Raising a lower bound for paired electrons, a few operators at a time: 10 electrons in 7 orbitals of glyoxylic acid

Glyoxylic acid (C₂H₂O₃, SMILES O=CC(=O)O, with its heavy atoms numbered from the left). It lies in the xy plane. Bond lengths in Å: C2–C3 1.53; C3–O4 1.20. We keep 10 electrons in 7 localized RHF/6-31G orbitals, and freeze the other 28. Filled in the mean field: 1 = σ(C2–C3), 2 = sp(O4), 3 = pz(O5), 4 = πz(C3–O4), 5 = p(O4). Empty: 6 = πz*(C3–O4), 7 = σ*(C2–C3).

We keep only the states in which every orbital is empty or holds a pair (seniority zero), so that each orbital is a pseudospin. Let b_p remove the pair from orbital p, and n_p = b_p†b_p. Operators on different orbitals commute, b_p b_p = 0 and b_p b_p† = 1 − n_p. Then H = Σ ε_p n_p + Σ_(p<q) [V_pq n_p n_q + K_pq (b_p†b_q + b_q†b_p)], where ε is the energy of a pair, V the repulsion of two pairs and K the exchange integral. It is defined by these rounded values, in millihartree, and any others are zero.
ε1 = −7288, ε2 = −9413, ε3 = −6058, ε4 = −8729, ε5 = −8949, ε6 = −7485, ε7 = −5405
V12 = 1051, V13 = 1200, V14 = 1382, V15 = 1206, V16 = 1712, V17 = 2237, V23 = 877, V24 = 2247, V25 = 2619, V26 = 1756, V27 = 1088, V34 = 1070, V35 = 992, V36 = 1363, V37 = 1191, V45 = 2285, V46 = 1738, V47 = 1391, V56 = 1851, V57 = 1218, V67 = 1693
K12 = 1, K13 = 3, K14 = 13, K15 = 5, K16 = 31, K17 = 153, K23 = 2, K24 = 73, K25 = 105, K26 = 46, K27 = 6, K34 = 9, K35 = 1, K36 = 57, K37 = 2, K45 = 27, K46 = 150, K47 = 9, K56 = 12, K57 = 17, K67 = 25

E₀ is the lowest energy of this H for 5 pairs. Leaving out states can only raise the energy, so a lower bound for this H is not one for the whole active space. ⟨H⟩ is linear in the moments, the expectation values of normal-ordered products. As H is real, we can take the state to be real, so that a product and its adjoint have the same moment. Minimizing ⟨H⟩ over all values of the moments that meet a chosen set of necessary conditions is a semidefinite program, and gives a lower bound (the moment or sum-of-squares hierarchy, or bootstrap).

The conditions that we impose are:
- Products of occupations have the moments of some probability distribution over determinants with 5 pairs. Any other moment has the box bounds ±0.5.
- The square O†O has ⟨O†O⟩ ≥ 0 for every real combination O of the operators in a chosen basis, so that their moment matrix ⟨A†B⟩ is positive semidefinite. The basis can hold products of b, b† and n on up to two orbitals. The matrix has a block for each change in the number of pairs: b (with nb), b† (with nb†), b†b (with 1, n and nn), bb and b†b†. A moment enters the program when it first appears in H or in a condition, so a larger basis can bring new unknowns. So we test a candidate on the known part of its matrix, leaving out the operators whose products with it are new moments.

This H is small enough to diagonalize, so we do that first. To make a trial state, we take the main kets of the exact lowest state, and optimize and round their amplitudes. This trial state, which we don't normalize, gives an upper bound. Its kets list the orbitals that hold a pair.
ψ = 500|1 2 3 4 5⟩ − 76|1 2 3 5 6⟩ − 39|2 3 4 5 7⟩ − 18|1 2 4 5 6⟩ − 9|1 3 4 5 6⟩ − 8|2 3 4 5 6⟩ + 6|2 3 5 6 7⟩ − 3|1 2 3 4 6⟩ − 3|1 2 3 4 7⟩ + |2 4 5 6 7⟩
Its energy is U ≈ −25546.532, and its correlation energy, counted from its first ket, is 39. The orbitals hold 1.99, 2.00, 2.00, 1.95, 2.00, 0.05 and 0.01 electrons. By the gap we mean U minus the lower bound, and by a gain or loss a rise or fall of the lower bound. We also use E₀ to judge our progress and decide when to stop.

We start with an empty basis. The bound is then −26255.

At each step we look for single operators or small groups that would rule out the current minimizer, and shortlist them, mainly by cheap estimates that use ψ. We try each candidate by solving again, and keep the one that raises the bound most per operator. Those that we show or work through are picked afterwards: the winner, and a sample that favours large gains and violations. Choices are made before rounding, and ties or very near ties are broken arbitrarily. Gains, losses and computed bounds follow from the rounded gaps, so a very small gain or loss shows as zero. Moments, matrix entries, weights and other diagnostics are each rounded from unrounded values, so they can disagree in the last digits, or show as zero when small. Numbers are computed in floating point unless they are called proved. Proved bounds are rounded outwards, and the windows between them come from the printed numbers, as do percentages. By the minimizer we mean the optimal moments, taken near their analytic centre if they aren't unique.

The dual solution is a certificate: it writes ⟨H⟩ as the bound plus nonnegative terms, such as weighted squares. A term's slack is its value in ψ, so the slacks add up to the gap and show where the bound, or ψ, falls short. In a tight certificate, an operator's square can therefore have a large weight only if the operator nearly annihilates ψ. A certificate's split into squares isn't unique, so squares that we quote in different places can come from different splits. In tables, O combines the new operators, and perhaps some already in the basis, so that its square has a negative average at the minimizer.

Step 1. The gap is 708. We try 13 candidates, and show 7.
The off-diagonal moments that lower the minimizer's energy most, relative to ψ, are ⟨b1†b7⟩ = −0.5 (−0.08 in ψ; coefficient 306 in ⟨H⟩, counting every term with this moment), ⟨b4†b6⟩ = −0.5 (−0.15 in ψ; coefficient 300 in ⟨H⟩), ⟨b2†b5⟩ = −0.5 (0.00 in ψ; coefficient 210 in ⟨H⟩) and ⟨b2†b4⟩ = −0.5 (0.00 in ψ; coefficient 146 in ⟨H⟩).
add | O | ⟨O†O⟩ | in ψ | gain
n1, b1†b7 | b1†b7 + 0.4 n1 | −0.24 | 0.10 | 140
b1, b6, b7 | b6 + b7 + 0.6 b1 | −1.8 | 0.28 | 196
b2, b4, b6 | b6 + 0.5 b2 + 0.5 b4 | −0.75 | 0.35 | 177
b1†, b2†, b4† | b1† + b2† + b4† | −3.0 | 0.04 | 87
b2†, b3†, b4† | b2† + b3† + b4† | −3.0 | 0.04 | 84
n1b7†, n7b1† | n7b1† + 0.4 n1b7† | −0.24 | 0.10 | 140
n2b5†, n5b2† | n2b5† + n5b2† | −1.0 | <0.01 | 105
We keep n1 and b1†b7. To see why b1†b7 and n1 go together, note that b1†b7|2 3 4 5 7⟩ = n1|1 2 3 4 5⟩. These kets have amplitudes −39 and 500 in ψ, so they cancel in b1†b7 + 0.078 n1. Its square averages to 0.000003 in ψ, against 0.0060 for b1†b7 alone. The new certificate has n1 in the square of b1†b7 + 0.08 n1, with weight 1944, and its cross terms with n1 supply all of the coefficient 306 of ⟨b1†b7⟩ in ⟨H⟩.

Step 2. The gap is 568. We try 14 candidates, and show 11.
(a) The minimizer has ⟨b2†b4⟩ = −0.5 (0.00 in ψ; coefficient 146 in ⟨H⟩), ⟨b4†b5⟩ = −0.5 (0.00 in ψ; coefficient 54 in ⟨H⟩), ⟨b2†b5⟩ = −0.5 (0.00 in ψ; coefficient 210 in ⟨H⟩), ⟨n2⟩ = 1, ⟨n4⟩ = 1 and ⟨n5⟩ = 1. For O = b2† + b4† + b5†,
⟨O†O⟩ = [1 − ⟨n2⟩] + [1 − ⟨n4⟩] + [1 − ⟨n5⟩] + 2⟨b2†b4⟩ + 2⟨b2†b5⟩ + 2⟨b4†b5⟩ = 0.00 + 0.00 + 0.00 − 1.00 − 1.00 − 1.00 = −3.00, against 0.03 in ψ.
Adding b2†, b4† and b5† would constrain ⟨b2†b5⟩, ⟨b2†b4⟩ and ⟨b4†b5⟩, whose box-bound terms have slack 105 + 73 + 27 = 205. They gain 205.
(b) The minimizer has ⟨b2†b6⟩ = −0.5 (−0.02 in ψ; coefficient 92 in ⟨H⟩), ⟨b4†b6⟩ = −0.5 (−0.15 in ψ; coefficient 300 in ⟨H⟩) and ⟨n6⟩ = 0. For O = b2† + b4† + 0.6 b6†,
⟨O†O⟩ = [1 − ⟨n2⟩] + [1 − ⟨n4⟩] + 0.36[1 − ⟨n6⟩] + 2⟨b2†b4⟩ + 1.2⟨b2†b6⟩ + 1.2⟨b4†b6⟩ = 0.00 + 0.00 + 0.36 − 1.00 − 0.60 − 0.60 = −1.84, against 0.18 in ψ.
Adding b2†, b4† and b6† would constrain ⟨b4†b6⟩, ⟨b2†b4⟩ and ⟨b2†b6⟩, whose box-bound terms have slack 106 + 73 + 44 = 223. They gain 245.
Gains from other candidates: b1†b3 → 3; b1†b4 → 12; b1†b5 → 5; b1†b6 → 31; n4 and b4†b6 → 127; b2, b4 and b6 → 177; b2† and n2b5† → 105; b3†, b4† and b5† → 37; b5† and n5b2† → 105.
We keep b2†, b4† and b6†. Note that b4†|1 2 3 5 6⟩ = b6†|1 2 3 4 5⟩. These kets have amplitudes −76 and 500 in ψ, so they cancel in b4† + 0.15 b6†. Its square averages to less than 0.00001 in ψ, against 0.023 for b4† alone. The new certificate has b6† in the square of b4† + 0.31 b2† + 0.16 b6†, with weight 939, and its cross terms with b6† supply all of the coefficient 300 of ⟨b4†b6⟩ in ⟨H⟩.

Step 3. The gap is 323. We try 27 candidates, and show 10.
Terms with most slack, taking at most one from each block: 210(0.5 + ⟨b2†b5⟩) has 105; 114(0.5 + ⟨b3†b6⟩) has 53.
Off the diagonal, the energy is lowered most by ⟨b2†b5⟩ = −0.5 (0.00 in ψ; coefficient 210 in ⟨H⟩), ⟨b3†b6⟩ = −0.5 (−0.04 in ψ; coefficient 114 in ⟨H⟩) and ⟨b1†b6⟩ = −0.5 (−0.02 in ψ; coefficient 62 in ⟨H⟩).
The minimizer has ⟨b2†b3⟩ = −0.5 (0.00 in ψ; coefficient 4 in ⟨H⟩), ⟨n2⟩ = 1.00 and ⟨n3⟩ = 1. For O = b2† + b3†,
⟨O†O⟩ = [1 − ⟨n2⟩] + [1 − ⟨n3⟩] + 2⟨b2†b3⟩ = 0.00 + 0.00 − 1.00 = −1.00, against less than 0.01 in ψ.
Adding b3† would constrain ⟨b3†b6⟩, ⟨b3†b4⟩ and ⟨b2†b3⟩, whose box-bound terms have slack 53 + 9 + 2 = 64. It gains 66.
Other candidates:
add | O | ⟨O†O⟩ | in ψ | gain
b1†b4 | b1†b4 + 0.4 n1 | −0.24 | 0.17 | 12
b1†b5 | b1†b5 + 0.4 n1 | −0.23 | 0.17 | 5
b5†b2, n5 | b5†b2 + 0.4 n5 | −0.24 | 0.16 | 94
b1, b6, b7 | b6 + 0.9 b7 + 0.4 b1 | −1.2 | 0.12 | 47
b3†, b5† | b2† + b3† + b5† | −3.0 | <0.01 | 211
b5† | b2† + b5† | −1.0 | <0.01 | 144
b5†, b7† | b2† + b5† + 0.6 b7† | −1.8 | 0.35 | 177
b7† | b2† + 0.9 b4† + 0.7 b7† | −0.82 | 0.51 | 17
n2b3† | b2† + n2b3† | −1.0 | <0.01 | 2
We keep b5†.

Step 4. The gap is 178.7. We try 25 candidates, and show 13.
Terms with most slack: 114(0.5 + ⟨b3†b6⟩) has 53; 62(0.5 + ⟨b1†b6⟩) has 30; 50(0.5 + ⟨b6†b7⟩) has 25.
(a) The minimizer has ⟨b3†b5⟩ = −0.5 (0.00 in ψ; coefficient 2 in ⟨H⟩) and ⟨b1†b3⟩ = −0.5 (0.00 in ψ; coefficient 6 in ⟨H⟩). For A = b3†, B = b5†, C = b1† and D = b7†,
⟨A†A⟩ = 1 − ⟨n3⟩ = 0
⟨A†B⟩ = ⟨b3†b5⟩ = −0.5, ⟨B†B⟩ = 1 − ⟨n5⟩ = 0.00
⟨A†C⟩ = ⟨b1†b3⟩ = −0.5, ⟨B†C⟩ = ⟨b1†b5⟩ = −0.5, ⟨C†C⟩ = 1 − ⟨n1⟩ = 0.01
⟨A†D⟩ = ⟨b3†b7⟩ = −0.5, ⟨B†D⟩ = ⟨b5†b7⟩ = −0.5, ⟨C†D⟩ = ⟨b1†b7⟩ = −0.08, ⟨D†D⟩ = 1 − ⟨n7⟩ = 0.99
So O = A + B + 0.9C + 0.5D has ⟨O†O⟩ = −3.6, against 0.18 in ψ.
Adding b1†, b3† and b7† would constrain ⟨b3†b6⟩, ⟨b1†b6⟩, ⟨b6†b7⟩, ⟨b5†b7⟩ and 10 more, whose box-bound terms have slack 53 + 30 + 25 + 17 + 51 = 176. They gain 157.2, and separately they gain 45.0, 67.0 and 33.2.
(b) The minimizer has ⟨b3†b5⟩ = −0.5 (0.00 in ψ; coefficient 2 in ⟨H⟩), ⟨n3⟩ = 1 and ⟨n5⟩ = 1.00. For O = b3† + b5†,
⟨O†O⟩ = [1 − ⟨n3⟩] + [1 − ⟨n5⟩] + 2⟨b3†b5⟩ = 0.00 + 0.00 − 1.00 = −1.00, against less than 0.01 in ψ.
Adding b3† would constrain ⟨b3†b6⟩, ⟨b3†b4⟩, ⟨b2†b3⟩ and ⟨b3†b5⟩, whose box-bound terms have slack 53 + 9 + 2 + 1 = 65. It gains 67.0.
Gains from other candidates: b1†b5 → 4.4; b1†b6 → 26.1; b1, b3 and b6 → 64.6; b1, b6 and b7 → 46.3; b1† → 45.0; b1† and b3† → 115.1; b7† → 33.2; n4b1† → 12.9; n5b1† → 5.0; n5b3† → 1.0; n6b3† → 54.9.
We keep b3†. Note that b3†|1 2 4 5 6⟩ = b6†|1 2 3 4 5⟩. These kets have amplitudes −18 and 500 in ψ, so they cancel in b3† + 0.036 b6†. Its square averages to 0.000001 in ψ, against 0.0013 for b3† alone. The new certificate has b3† in the square of b3† + 0.04 b6† + …, with weight 1517, and its cross terms with b3† supply all of the coefficient 114 of ⟨b3†b6⟩ in ⟨H⟩.

Step 5. The gap is 111.7. We try 23 candidates, and show 7.
(a) The minimizer has ⟨b1†b3⟩ = −0.5 (0.00 in ψ; coefficient 6 in ⟨H⟩), ⟨n3⟩ = 1.00 and ⟨n1n3⟩ = 0.99. For O = b3† + n3b1†,
⟨O†O⟩ = [1 − ⟨n3⟩] + [⟨n3⟩ − ⟨n1n3⟩] + 2⟨b1†b3⟩ = 0.00 + 0.01 − 1.00 = −0.99, against 0.01 in ψ.
Adding n3b1† would bring in 4 new moments, and constrain ⟨b1†b3⟩, whose box-bound term has slack 3. It gains 3.0.
(b) The minimizer has ⟨b1†b5⟩ = −0.5 (0.00 in ψ; coefficient 10 in ⟨H⟩), ⟨n1⟩ = 0.99 and ⟨n5⟩ = 1.00. For O = b1† + b5†,
⟨O†O⟩ = [1 − ⟨n1⟩] + [1 − ⟨n5⟩] + 2⟨b1†b5⟩ = 0.01 + 0.00 − 1.00 = −0.99, against 0.01 in ψ.
Adding b1† would constrain ⟨b1†b6⟩, ⟨b1†b4⟩, ⟨b1†b5⟩, ⟨b1†b3⟩ and ⟨b1†b2⟩, whose box-bound terms have slack 30 + 13 + 5 + 3 + 1 = 52. It gains 48.1.
Gains from other candidates: b1†b5 → 4.4; b1†b6 → 26.1; b1, b6 and b7 → 46.2; b7† → 35.3; n2b1† → 1.0.
We keep b1†.

Step 6. The gap is 63.6. We try 16 candidates, and show 9.
Slack in each block or other part of the certificate, leaving out any that rounds to zero: box bounds 59, determinants 1, b† 4.
Terms with most slack: 50(0.5 + ⟨b6†b7⟩) has 25; 34(0.5 + ⟨b5†b7⟩) has 17.
(a) The minimizer has ⟨b6†b7⟩ = −0.5 (0.00 in ψ; coefficient 50 in ⟨H⟩), ⟨n6⟩ = 0.02, ⟨n7⟩ = 0.01 and ⟨n6n7⟩ = 0.01. For O = n6b7† + n7b6†,
⟨O†O⟩ = [⟨n6⟩ − ⟨n6n7⟩] + [⟨n7⟩ − ⟨n6n7⟩] + 2⟨b6†b7⟩ = 0.01 + 0.00 − 1.00 = −0.99, against 0.03 in ψ.
Adding n6b7† and n7b6† would bring in 10 new moments, and constrain ⟨b6†b7⟩, whose box-bound term has slack 25. They gain 24.5, and separately they gain 17.0 and 0.0.
(b) For O = n6 + b6†b7,
⟨O†O⟩ = ⟨n6⟩ + [⟨n7⟩ − ⟨n6n7⟩] + 2⟨b6†b7⟩ = 0.02 + 0.00 − 1.00 = −0.98, against 0.03 in ψ.
Adding n6 and b6†b7 would bring in the new moments ⟨n1b6†b7⟩, ⟨n6b1†b7⟩ and ⟨n7b1†b6⟩, and constrain ⟨b6†b7⟩, whose box-bound term has slack 25. They gain 24.5, though neither helps alone.
(c) The minimizer has ⟨b2†b7⟩ = −0.5 (0.00 in ψ; coefficient 12 in ⟨H⟩), ⟨b5†b7⟩ = −0.5 (−0.01 in ψ; coefficient 34 in ⟨H⟩), ⟨n2⟩ = 1.00, ⟨n5⟩ = 1.00 and ⟨b2†b5⟩ = 0.00. For O = b2† + b5† + 0.7 b7†,
⟨O†O⟩ = [1 − ⟨n2⟩] + [1 − ⟨n5⟩] + 0.49[1 − ⟨n7⟩] + 2⟨b2†b5⟩ + 1.4⟨b2†b7⟩ + 1.4⟨b5†b7⟩ = 0.00 + 0.00 + 0.49 + 0.00 − 0.70 − 0.70 = −0.91, against 0.48 in ψ.
Adding b7† would constrain ⟨b6†b7⟩, ⟨b5†b7⟩, ⟨b4†b7⟩, ⟨b2†b7⟩ and ⟨b3†b7⟩, whose box-bound terms have slack 25 + 17 + 9 + 6 + 2 = 59. It gains 42.1.
Gains from other candidates: b7†b6 and n7 → 24.4; b6 and b7 → 24.2; n2b7† → 5.8; n3b7† → 1.9; n4b7† → 7.5; n5b7† → 16.6.
We keep b7†. Note that b1†|2 3 4 5 7⟩ = b7†|1 2 3 4 5⟩. These kets have amplitudes −39 and 500 in ψ, so they cancel in b1† + 0.078 b7†. Its square averages to 0.00025 in ψ, against 0.0063 for b1† alone. The new certificate has b7† in the square of b1† + 0.12 b5† + 0.08 b7† + 0.07 b4† + …, with weight 1647, and its cross terms with b7† supply all of the coefficient 34 of ⟨b5†b7⟩ in ⟨H⟩.

Step 7. The gap is 21.52. We try 12 candidates, and show 7.
Slack by part: box bounds 21.1, determinants 0.2, b† 0.2.
Terms with most slack: 42(0.5 + ⟨b6†b7⟩) has 21.
(a) The minimizer has ⟨b6†b7⟩ = −0.5 (0.00 in ψ; coefficient 50 in ⟨H⟩), ⟨n7⟩ = 0.01 and ⟨n6n7⟩ = 0.01. For O = n7b6† + 0.4 b7†,
⟨O†O⟩ = [⟨n7⟩ − ⟨n6n7⟩] + 0.16[1 − ⟨n7⟩] + 0.8⟨b6†b7⟩ = 0.00 + 0.16 − 0.40 = −0.24, against 0.17 in ψ.
Adding n7b6† would bring in 5 new moments, and constrain ⟨b6†b7⟩, whose box-bound term has slack 21.1. It gains 17.74.
(b) The minimizer has ⟨n6⟩ = 0.02. For O = n6 + b6†b7,
⟨O†O⟩ = ⟨n6⟩ + [⟨n7⟩ − ⟨n6n7⟩] + 2⟨b6†b7⟩ = 0.02 + 0.00 − 1.00 = −0.98, against 0.03 in ψ.
Adding n6 and b6†b7 would bring in the new moments ⟨n1b6†b7⟩, ⟨n6b1†b7⟩ and ⟨n7b1†b6⟩, and constrain ⟨b6†b7⟩, whose box-bound term has slack 21.1. They gain 20.67, though neither helps alone.
(c) For O = n6b7† + n7b6†,
⟨O†O⟩ = [⟨n6⟩ − ⟨n6n7⟩] + [⟨n7⟩ − ⟨n6n7⟩] + 2⟨b6†b7⟩ = 0.01 + 0.00 − 1.00 = −0.99, against 0.03 in ψ.
Adding n6b7† and n7b6† would bring in 10 new moments, and constrain ⟨b6†b7⟩, whose box-bound term has slack 21.1. They gain 20.67, and separately they gain 14.29 and 17.74.
Gains from other candidates: the constant, b7†b6 and n7 → 20.55; b7†b6 and n7 → 20.55; b6 and b7 → 20.48; n6b7† → 14.29.
We keep n7b6†.

If a square averages to −v at the minimizer, forcing it up to zero should raise the bound by about kv²/2, where k is its stiffness. A new operator often gains more than that, since it allows other squares too. One extra solve gives the stiffness of every square: 1/k = gᵀ(∇²Φ)⁻¹g, where g is the gradient of that average with respect to the independent moments, and Φ = −μ Σ log det is the interior-point solver's barrier, summed over the blocks and scalar inequalities, at the central path's point with μ = gap/200. These estimates can be a poor guide, so we leave them out at steps where box bounds account for much of the gap, and out of a step's table, or its set of worked examples, if that has an estimate far above the gap.

Step 8. The gap is 3.78. We try 13 candidates, and show 8.
Slack by part: determinants 0.07, b† 3.71.
Terms with most slack: the square of n7b6† + 0.65 b1† + 0.33 b5† + 0.23 b4† + … with weight 215 has 3.6.
add | lowest eigenvector of the enlarged matrix | eigenvalue −v | eigenvector's square in ψ | k | kv²/2 | gain
b1†b6, n1n7 | 0.7 n1n7 − 0.7 b1†b6 + … | −0.0076 | 0.00011 | 110000 | 3.2 | 2.81
n6, b6†b7 | 0.7 b6†b7 + 0.7 n6 | −0.071 | 0.016 | 3900 | 10 | 2.93
b7†b6, n7 | 0.7 n7 + 0.7 b7†b6 | −0.071 | 0.016 | 3900 | 10 | 2.82
b6, b7 | 0.7 b7 + 0.7 b6 | −0.071 | 0.016 | 3800 | 10 | 2.74
n7b1, n7b6 | 0.7 n7b1 − 0.7 n7b6 | −0.0077 | 0.00009 | 120000 | 3.6 | 2.81
n1b6† | 0.7 n7b6† − 0.5 b1† − 0.4 b6† + 0.4 n1b6† | −0.0026 | 0.0019 | 1000000 | 3.4 | 2.70
n6b7† | 0.7 n7b6† + 0.7 n6b7† + 0.05 b6† + 0.05 b7† | −0.077 | 0.023 | 3000 | 8.9 | 2.93
b1b7, b6b7 | 0.7 b1b7 − 0.7 b6b7 | −0.0077 | 0.00009 | 120000 | 3.6 | 2.81
We keep n6b7†.

Step 9. The gap is 0.849. We try 17 candidates.
Terms with most slack: the square of n7b6† + 0.94 b1† + 0.78 b5† + 0.7 b2† + … with weight 40 has 0.58.
Off the diagonal, the energy is lowered most by ⟨b6†b7⟩ = −0.012 (0.001 in ψ; coefficient 50 in ⟨H⟩), ⟨b1†b7⟩ = −0.0796 (−0.0775 in ψ; coefficient 306 in ⟨H⟩), ⟨b4†b6⟩ = −0.1503 (−0.1483 in ψ; coefficient 300 in ⟨H⟩) and ⟨b5†b7⟩ = −0.017 (−0.006 in ψ; coefficient 34 in ⟨H⟩).
As a check, we then solve for each operator not yet in block b†, with these gains: n1b2† → 0.000; n2b1† → 0.000; n1b3† → 0.000; n3b1† → 0.000; n1b4† → 0.000; n4b1† → 0.000; n1b5† → 0.000; n5b1† → 0.000; n1b6† → 0.221; n6b1† → 0.001; n1b7† → 0.003; n7b1† → 0.000; n2b3† → 0.000; n3b2† → 0.000; n2b4† → 0.000; n4b2† → 0.000; n2b5† → 0.000; n5b2† → 0.000; n2b6† → 0.000; n6b2† → 0.003; n2b7† → 0.000; n7b2† → 0.001; n3b4† → 0.000; n4b3† → 0.000; n3b5† → 0.000; n5b3† → 0.000; n3b6† → 0.000; n6b3† → 0.001; n3b7† → 0.001; n7b3† → 0.000; n4b5† → 0.000; n5b4† → 0.000; n4b6† → 0.000; n6b4† → 0.029; n4b7† → 0.095; n7b4† → 0.004; n5b6† → 0.000; n6b5† → 0.158; n5b7† → 0.000; n7b5† → 0.006.
The best of these is also the best of our candidates. We keep n1b6†. Note that n1b6†|1 2 3 4 5⟩ = b6†|1 2 3 4 5⟩. So this ket of ψ is annihilated by n1b6† − b6†. Its square averages to 0.006 in ψ, against 1.0 for n1b6† alone. The new certificate has n1b6† in the square of b6† − n7b6† − n1b6† + 0.28 b1† + …, with weight 904.

Step 10. The gap is 0.628. We try 23 candidates, and show 8.
Terms with most slack: the square of b1† + 0.23 b5† + 0.21 b2† + 0.18 n7b6† + … with weight 1389 has 0.40.
(a) The minimizer has ⟨b6†b7⟩ = −0.012 (0.001 in ψ; coefficient 50 in ⟨H⟩), ⟨n6⟩ = 0.025, ⟨n7⟩ = 0.006, ⟨n1n6⟩ = 0.024, ⟨n1n7⟩ = 0 and ⟨n1b6†b7⟩ = 0.000. For O = b1†b6 + 0.8 b1†b7,
⟨O†O⟩ = [⟨n6⟩ − ⟨n1n6⟩] + 0.64[⟨n7⟩ − ⟨n1n7⟩] + 1.6[⟨b6†b7⟩ − ⟨n1b6†b7⟩] = 0.0010 + 0.0038 − 0.0192 = −0.0144, against 0.0062 in ψ.
Adding b1†b6 would give the enlarged matrix the lowest eigenvalue −0.013, whose eigenvector's square has stiffness 4500, which suggests a gain of 0.38. It gains 0.169.
(b) The minimizer has ⟨b6†b7⟩ = −0.012 (0.001 in ψ; coefficient 50 in ⟨H⟩). For A = b6†b7, B = n6 and C = b6†b1,
⟨A†A⟩ = ⟨n7⟩ − ⟨n6n7⟩ = 0.0058
⟨A†B⟩ = ⟨b6†b7⟩ = −0.012, ⟨B†B⟩ = ⟨n6⟩ = 0.025
⟨A†C⟩ = ⟨b1†b7⟩ − ⟨n6b1†b7⟩ = −0.078, ⟨B†C⟩ = ⟨b1†b6⟩ = −0.02, ⟨C†C⟩ = ⟨n1⟩ − ⟨n1n6⟩ = 0.97
So O = A + 0.4B + 0.1C has ⟨O†O⟩ = −0.0073, against 0.0042 in ψ.
Adding b6†b1, n6 and b6†b7 would give eigenvalue −0.0062 and stiffness 13000, so we expect 0.25. They gain 0.278, and separately they gain 0.000, 0.021 and 0.000.
(c) The minimizer has ⟨b6†b7⟩ = −0.0118 (0.001 in ψ; coefficient 50 in ⟨H⟩), ⟨n1⟩ = 0.9934, ⟨n7⟩ = 0.0062, ⟨n1n7⟩ = 0, ⟨n6n7⟩ = 0.000 and ⟨n1b6†b7⟩ = 0.0000. For O = b7† − n1b7† + n7b6†,
⟨O†O⟩ = [1 − ⟨n7⟩] + [⟨n1⟩ − ⟨n1n7⟩] + [⟨n7⟩ − ⟨n6n7⟩] − 2[⟨n1⟩ − ⟨n1n7⟩] + 2⟨b6†b7⟩ − 2⟨n1b6†b7⟩ = 0.9938 + 0.9934 + 0.0062 − 1.9868 − 0.0236 + 0.0000 = −0.0170, against 0.0086 in ψ.
Adding n1b7† would bring in 4 new moments, and give eigenvalue −0.0088 and stiffness 4400, so we expect 0.17. It gains 0.113.
Gains from other candidates: b4, b6 and b7 → 0.087; n1b2† → 0.003; n6b1† → 0.023; n7b5† → 0.005; b1†b6†, b1†b7† and b6†b7† → 0.353.
We keep b1†b6.

Step 11. The gap is 0.459. We try 22 candidates, and show 9.
Slack by part: determinants 0.053, b†b 0.002, b† 0.404.
(a) The minimizer has ⟨n4n7⟩ = 0.001 (0.006 in ψ). For A = b4†b7† and B = b6†b7†,
⟨A†A⟩ = 1 − ⟨n4⟩ − ⟨n7⟩ + ⟨n4n7⟩ = 0.0170
⟨A†B⟩ = ⟨b4†b6⟩ − ⟨n7b4†b6⟩ = −0.149, ⟨B†B⟩ = 1 − ⟨n6⟩ − ⟨n7⟩ + ⟨n6n7⟩ = 0.98
So O = A + 0.15B has ⟨O†O⟩ = −0.0057, against less than 0.00001 in ψ.
Adding b4†b7† and b6†b7† would give eigenvalue −0.0057 and stiffness 33000, so we expect 0.54, except that a gain can't exceed the gap. They gain 0.140.
(b) The minimizer has ⟨n1n6⟩ = 0.0183 (0.024 in ψ), ⟨n1⟩ = 0.9935, ⟨n6⟩ = 0.0248, ⟨n7⟩ = 0.01, ⟨b1†b7⟩ = −0.079 and ⟨n6b1†b7⟩ = −0.001. For O = b1† − 0.6 n6b1† + 0.1 b7†,
⟨O†O⟩ = [1 − ⟨n1⟩] + 0.36[⟨n6⟩ − ⟨n1n6⟩] + 0.01[1 − ⟨n7⟩] − 1.2[⟨n6⟩ − ⟨n1n6⟩] + 0.2⟨b1†b7⟩ − 0.12⟨n6b1†b7⟩ = 0.0065 + 0.0023 + 0.0099 − 0.0078 − 0.0158 + 0.0001 = −0.0048, against 0.00063 in ψ.
Adding n6b1† would bring in 4 new moments, and give eigenvalue −0.0038 and stiffness 180000, so we expect 1.3, except that a gain can't exceed the gap. It gains 0.183.
(c) The minimizer has ⟨n1n4⟩ = 0.9765 (0.971 in ψ) and ⟨n1b4†b6⟩ = −0.149. For O = n1b4† + 0.15 b6†,
⟨O†O⟩ = [⟨n1⟩ − ⟨n1n4⟩] + 0.0225[1 − ⟨n6⟩] + 0.3⟨n1b4†b6⟩ = 0.0170 + 0.0219 − 0.0447 = −0.0058, against 0.00014 in ψ.
Adding n1b4† would bring in 6 new moments, and give eigenvalue −0.0092 and stiffness 12000, so we expect 0.51, except that a gain can't exceed the gap. It gains 0.142.
Gains from other candidates: b4†b1 and b6†b1 → 0.140; b6†b1 and b6†b7 → 0.182; n1b2† → 0.009; n7b2† → 0.009; n7b4† → 0.140; b1b4 and b1b6 → 0.115.
We keep n6b1†. The new certificate has n6b1† in the square of n6b1† − 0.51 b1† + 0.08 n6b7† + 0.016 n1b6† − 0.008 b6† + …, with weight 3449, and its cross terms with n6b1† supply 54 of the coefficient 62 of ⟨b1†b6⟩ in ⟨H⟩.

Step 12. The gap is 0.276. We try 18 candidates, and show 10.
Terms with most slack: the square of b5† + 0.71 b4† + 0.51 b2† + 0.18 b3† + … with weight 611 has 0.20.
(a) The minimizer has ⟨n6⟩ = 0.0251 (0.0244 in ψ) and ⟨b1†b5⟩ = 0.0014 (0.0005 in ψ; coefficient 10 in ⟨H⟩). For A = b5†b6† and B = b1†b6†,
⟨A†A⟩ = 1 − ⟨n5⟩ − ⟨n6⟩ + ⟨n5n6⟩ = 0
⟨A†B⟩ = ⟨b1†b5⟩ − ⟨n6b1†b5⟩ = 0.00129, ⟨B†B⟩ = 1 − ⟨n1⟩ − ⟨n6⟩ + ⟨n1n6⟩ = 0.0060
So O = A − 0.2B has ⟨O†O⟩ = −0.00028, against 0.000089 in ψ.
Adding b1†b6† and b5†b6† would give eigenvalue −0.00027 and stiffness 2000000, so we expect 0.073. They gain 0.120.
(b) The minimizer has ⟨n6⟩ = 0.0251 (0.0244 in ψ) and ⟨b5†b7⟩ = −0.017 (−0.006 in ψ; coefficient 34 in ⟨H⟩). For A = b5†, B = n6b5† and C = b7†,
⟨A†A⟩ = 1 − ⟨n5⟩ = 0.00032
⟨A†B⟩ = ⟨n6⟩ − ⟨n5n6⟩ = 0.00032, ⟨B†B⟩ = ⟨n6⟩ − ⟨n5n6⟩ = 0.00032
⟨A†C⟩ = ⟨b5†b7⟩ = −0.0168, ⟨B†C⟩ = ⟨n6b5†b7⟩ = 0.000, ⟨C†C⟩ = 1 − ⟨n7⟩ = 0.99
So O = A − 0.6B + 0.02C has ⟨O†O⟩ = −0.00022, against 0.00021 in ψ.
Adding n6b5† would bring in the new moments ⟨n6b2†b5⟩, ⟨n6b3†b5⟩ and ⟨n6b4†b5⟩, and give eigenvalue −0.00017 and stiffness 4500000, so we expect 0.065. It gains 0.120.
Gains from other candidates: n5 and b5†b7 → 0.014; b7†b6 → 0.001; b1, b5 and b7 → 0.033; n1b2† → 0.004; n1b4† → 0.004; n6b3† → 0.002; n7b4† → 0.006; n7b5† → 0.014.
We keep n6b5†. The new certificate has n6b5† in the square of n6b5† − 0.67 b5† + 0.002 b6† + …, with weight 2896, and its cross terms with n6b5† supply 12 of the coefficient 24 of ⟨b5†b6⟩ in ⟨H⟩.

Step 13. The gap is 0.156. We try 20 candidates, and show 8.
Slack by part: determinants 0.004, b†b 0.001, b† 0.151.
add | eigenvector | −v | in ψ | k | kv²/2 | gain
1, b4†b7, b6†b7 | b4†b7 + 0.1 b6†b7 + 0.008 | −0.00020 | 0.000060 | 920000 | 0.018 | 0.006
n1n7 | 0.7 b1†b7 − 0.6 n1n7 + 0.4 b1†b6 + 0.06 n1 | −0.000014 | 0.000037 | 10000000 | 0.001 | 0.001
n1b2† | 0.8 n1b2† + 0.5 b2† − 0.04 b1† + … | −0.00025 | 0.000012 | 280000 | 0.009 | 0.004
n7b3† | 0.9 n7b3† + 0.5 b3† + 0.03 n7b6† + … | −0.000015 | 0.0000039 | 1200000 | <0.001 | 0.000
n6b4† | 0.8 b4† − 0.5 n6b4† + 0.03 b6† + … | −0.000037 | 0.000043 | 21000000 | 0.014 | 0.025
n7b4† | 0.8 n7b4† + 0.5 b4† + 0.1 n7b6† + 0.08 b6† + … | −0.00032 | 0.00011 | 350000 | 0.018 | 0.006
b1†b4†, b1†b6† | b1†b4† + 0.1 b1†b6† | −0.00014 | <0.000001 | 1000000 | 0.010 | 0.004
b1†b6†, b4†b6† | b4†b6† − 0.1 b1†b6† | −0.000059 | 0.000057 | 8300000 | 0.014 | 0.025
We keep n6b4†.

Step 14. The gap is 0.131. We try 17 candidates, and show 10.
Terms with most slack: the square of b4† − 0.86 n6b4† + 0.82 b2† + 0.6 b5† + … with weight 768 has 0.062.
add | eigenvector | −v | in ψ | k | kv²/2 | gain
1, b4†b7, b6†b7 | b4†b7 + 0.1 b6†b7 + 0.004 | −0.00014 | 0.000020 | 1100000 | 0.011 | 0.004
b2†b1, b6†b1 | b2†b1 + 0.019 b6†b1 | −0.00015 | <0.000001 | 760000 | 0.009 | 0.004
n1n7 | 0.7 b1†b7 − 0.6 n1n7 + 0.4 b1†b6 + 0.06 n1 | −0.000016 | 0.000039 | 9300000 | 0.001 | 0.001
n5b6† | 0.6 n6b5† + 0.6 b6† − 0.3 n1b6† − 0.3 n5b6† + … | −0.0000047 | 0.0000004 | 540000000 | 0.006 | 0.004
n1b2† | 0.8 n1b2† + 0.5 b2† − 0.04 b1† + … | −0.00025 | 0.000013 | 290000 | 0.009 | 0.004
n6b2† | 0.9 b2† − 0.5 n6b2† + … | −0.0000041 | 0.0000050 | 340000000 | 0.003 | 0.004
n6b2†, n7b2† | 0.6 n7b2† − 0.6 n6b2† − 0.6 b2† + … | −0.00015 | 0.000001 | 760000 | 0.009 | 0.008
n7b2† | 0.9 b2† − 0.5 n7b2† + … | −0.000093 | 0.0000013 | 2000000 | 0.009 | 0.004
n7b4† | 0.8 n7b4† + 0.4 b4† + 0.4 n6b4† + 0.1 b6† + … | −0.00028 | 0.000034 | 280000 | 0.011 | 0.004
b1†b4†, b1†b6† | b1†b4† + 0.1 b1†b6† | −0.00014 | <0.000001 | 1100000 | 0.011 | 0.004
We keep n5b6†. The new certificate has n5b6† in the square of n6b5† + 0.69 b6† − 0.34 n1b6† − 0.34 n5b6† + …, with weight 754.

Step 15. The gap is 0.127. We try 19 candidates, and show 9.
(a) The minimizer has ⟨b4†b6⟩ = −0.1492 (−0.1483 in ψ; coefficient 300 in ⟨H⟩). For A = b1†b4† and B = b1†b6†,
⟨A†A⟩ = 1 − ⟨n1⟩ − ⟨n4⟩ + ⟨n1n4⟩ = 0
⟨A†B⟩ = ⟨b4†b6⟩ − ⟨n1b4†b6⟩ = −0.00092, ⟨B†B⟩ = 1 − ⟨n1⟩ − ⟨n6⟩ + ⟨n1n6⟩ = 0.0060
So O = A + 0.2B has ⟨O†O⟩ = −0.00013, against 0.000013 in ψ.
Adding b1†b4† and b1†b6† would give eigenvalue −0.00014 and stiffness 1100000, so we expect 0.011. They gain 0.004.
(b) The minimizer has ⟨b6†b7⟩ = −0.0002 (0.0012 in ψ; coefficient 50 in ⟨H⟩). For A = b6†, B = b7†, C = n5b6† and D = n5b7†,
⟨A†A⟩ = 1 − ⟨n6⟩ = 0.9752
⟨A†B⟩ = ⟨b6†b7⟩ = −0.00024, ⟨B†B⟩ = 1 − ⟨n7⟩ = 0.9938
⟨A†C⟩ = ⟨n5⟩ − ⟨n5n6⟩ = 0.97517, ⟨B†C⟩ = ⟨n5b6†b7⟩ = 0.00076, ⟨C†C⟩ = ⟨n5⟩ − ⟨n5n6⟩ = 0.9752
⟨A†D⟩ = ⟨n5b6†b7⟩ = 0.00076, ⟨B†D⟩ = ⟨n5⟩ − ⟨n5n7⟩ = 0.99376, ⟨C†D⟩ = ⟨n5b6†b7⟩ = 0.00076, ⟨D†D⟩ = ⟨n5⟩ − ⟨n5n7⟩ = 0.9938
So O = A + B − C − D has ⟨O†O⟩ = −0.0019, against 0.00014 in ψ.
Adding n5b7† would bring in 7 new moments, and give eigenvalue −0.00052 and stiffness 160000, so we expect 0.022. It gains 0.020.
(c) The minimizer has ⟨b6†b7⟩ = −0.0002 (0.0012 in ψ; coefficient 50 in ⟨H⟩). For A = b5†b6† and B = b5†b7†,
⟨A†A⟩ = 1 − ⟨n5⟩ − ⟨n6⟩ + ⟨n5n6⟩ = 0.0001
⟨A†B⟩ = ⟨b6†b7⟩ − ⟨n5b6†b7⟩ = −0.0010, ⟨B†B⟩ = 1 − ⟨n5⟩ − ⟨n7⟩ + ⟨n5n7⟩ = 0.0000
So O = A + B has ⟨O†O⟩ = −0.0019, against 0.00014 in ψ.
Adding b5†b6† and b5†b7† would give eigenvalue −0.0010 and stiffness 55000, so we expect 0.028. They gain 0.020.
Gains from other candidates: b2†b1 and b6†b1 → 0.004; n5, b5†b6 and b5†b7 → 0.024; b7†b6 → 0.001; n1b4† → 0.004; n7b2† → 0.004; b5†b6†, b5†b7† and b6†b7† → 0.024.
We keep n5b7†.

With 18 operators added, the bound is −25546.639 and the gap is 0.107. We stop here, because little is left to gain in this way.

Gains from completing one block: b†b → 0.072; b → 0.071; b† → 0.015; bb → 0.001; b†b† → 0.014.
Putting every allowed operator into the basis would leave a gap of 0.035.

A cheaper search takes the candidate with the highest score per operator at each step, without trying the others. Let −v be the lowest eigenvalue that the candidate's block would have at the minimizer, and s the average in ψ of that eigenvector's square. From the same start, each score picks up to 13 operators, and stops sooner if it finds no candidate that fits. These are its picks, and the gap after each:
By the violation v: b1†, b2† and b4† → 621; b3† → 607; b5† → 469; b6† → 199.9; b7† → 22.80; n6b7† and n7b6† → 2.115; n7b1† → 0.849; b6†b4, n6 and b6†b7 → 0.503.
By the relative violation v/(v + s): b2† and b5† → 603; n5b3† → 602; b3† → 600; b1† → 591; b4† → 469; n4b6† → 343; n3b6† → 287.9; n2b6† → 242.5; n5b6† → 230.4; b6† → 199.9; b7† → 22.80; n7b1† → 21.52.
By their product v²/(v + s): b1†, b4† and b5† → 663; b2† → 484; b3† → 469; b6† → 199.9; b7† → 22.80; n6b7† and n7b6† → 2.115; n7b1† → 0.849; b6†b4, n6 and b6†b7 → 0.503.
The search above left 0.459 after 13 operators.

For a proof in whole numbers, we take the conditions that we chose, and leave out operators or split blocks wherever that loses little. We then search for whole numbers near their sum-of-squares certificate for 20⟨H⟩, by lattice reduction and simulated annealing. Each Gram matrix Z below is given by its lower triangle. It is positive semidefinite, since in Gaussian elimination every pivot is positive, and so Σ Z_AB ⟨A†B⟩ ≥ 0.

b1†b7: 3544
b1†b6: 517 439
n1: 290 51 24
Pivots: 3544, 364, 0.06

n6b1†: 68596
n6b5†: 198 60744
n6b4†: 518 911 47759
b6†: −511 72 2957 46158
b5†: −98 −44657 −456 53 44773
b2†: 0 0 0 920 2100 36220
b1†: −35322 −100 −259 0 100 20 35309
b3†: 0 0 0 1140 20 40 60 30257
b4†: −259 −455 −28487 43 540 1460 260 180 28544
n5b6†: 0 115 0 −23232 0 0 0 0 0 12150
n1b6†: 1080 0 0 −22393 0 0 0 0 0 11072 11327
n7b6†: 0 0 0 −22201 0 0 0 0 0 10995 11195 11114
b7†: −2771 −655 −177 424 340 120 2770 40 180 −422 0 0 1756
n5b7†: 0 321 0 −420 0 0 0 0 0 422 0 0 −1535 1535
n6b7†: 5546 668 351 −864 −334 0 −2775 0 −174 420 517 423 −230 9 479
Pivots: 68596, 60743, 47741, 45971, 11941, 35833, 17119, 30228, 11418, 321, 0.06, 15, 1388, 0.09, 3.0

Subtract the averages of all these from 20⟨H⟩. For example, these coefficients of 20⟨H⟩ split as follows:
⟨b1†b6⟩: 1240 = 102 (b†b) + 1138 (b†)
⟨b1†b7⟩: 6120 = 580 (b†b) + 5540 (b†)
⟨b2†b4⟩: 2920 = 2920 (b†)
⟨b2†b6⟩: 1840 = 1840 (b†)
⟨b3†b6⟩: 2280 = 2280 (b†)
⟨b4†b6⟩: 6000 = 6000 (b†)
The part of the remainder that has only occupations is −223017 − 77016⟨n1⟩ − 152040⟨n2⟩ − 90903⟨n3⟩ − 146036⟨n4⟩ − 98358⟨n5⟩ − 64167⟨n6⟩ − 76600⟨n7⟩ + 21020⟨n1n2⟩ + 24000⟨n1n3⟩ + 27640⟨n1n4⟩ + 1976⟨n1n5⟩ − 828⟨n1n6⟩ + 25894⟨n1n7⟩ + 17540⟨n2n3⟩ + 44940⟨n2n4⟩ + 52380⟨n2n5⟩ + 35120⟨n2n6⟩ + 21760⟨n2n7⟩ + 21400⟨n3n4⟩ + 19840⟨n3n5⟩ + 27260⟨n3n6⟩ + 23820⟨n3n7⟩ + 45700⟨n4n5⟩ + 25545⟨n4n6⟩ + 27820⟨n4n7⟩ − 25882⟨n5n6⟩ + 835⟨n5n7⟩ + 591⟨n6n7⟩ + 22144⟨n1n5n6⟩ + 22390⟨n1n6n7⟩ + 22008⟨n5n6n7⟩.
Its lowest values on determinants are −510934 on n1n2n3n4n5, −510931 on n1n2n3n5n6, −510919 on n2n3n4n5n7, −510879 on n1n2n4n5n6, −510702 on n1n3n4n5n6 and −510678 on n2n3n4n5n6.
Every other moment cancels.
So E₀ ≥ −510934/20. The computed bound was −25546.639, so this shorter proof gives up 0.061.

With the trial state, we have proved −25546.700 ≤ E₀ ≤ −25546.531, a window of 0.169, or 0.43% of ψ's correlation energy. Our earlier diagonalization gave E₀ ≈ −25546.567, so the lower bound is off by 0.133 and the upper by 0.036.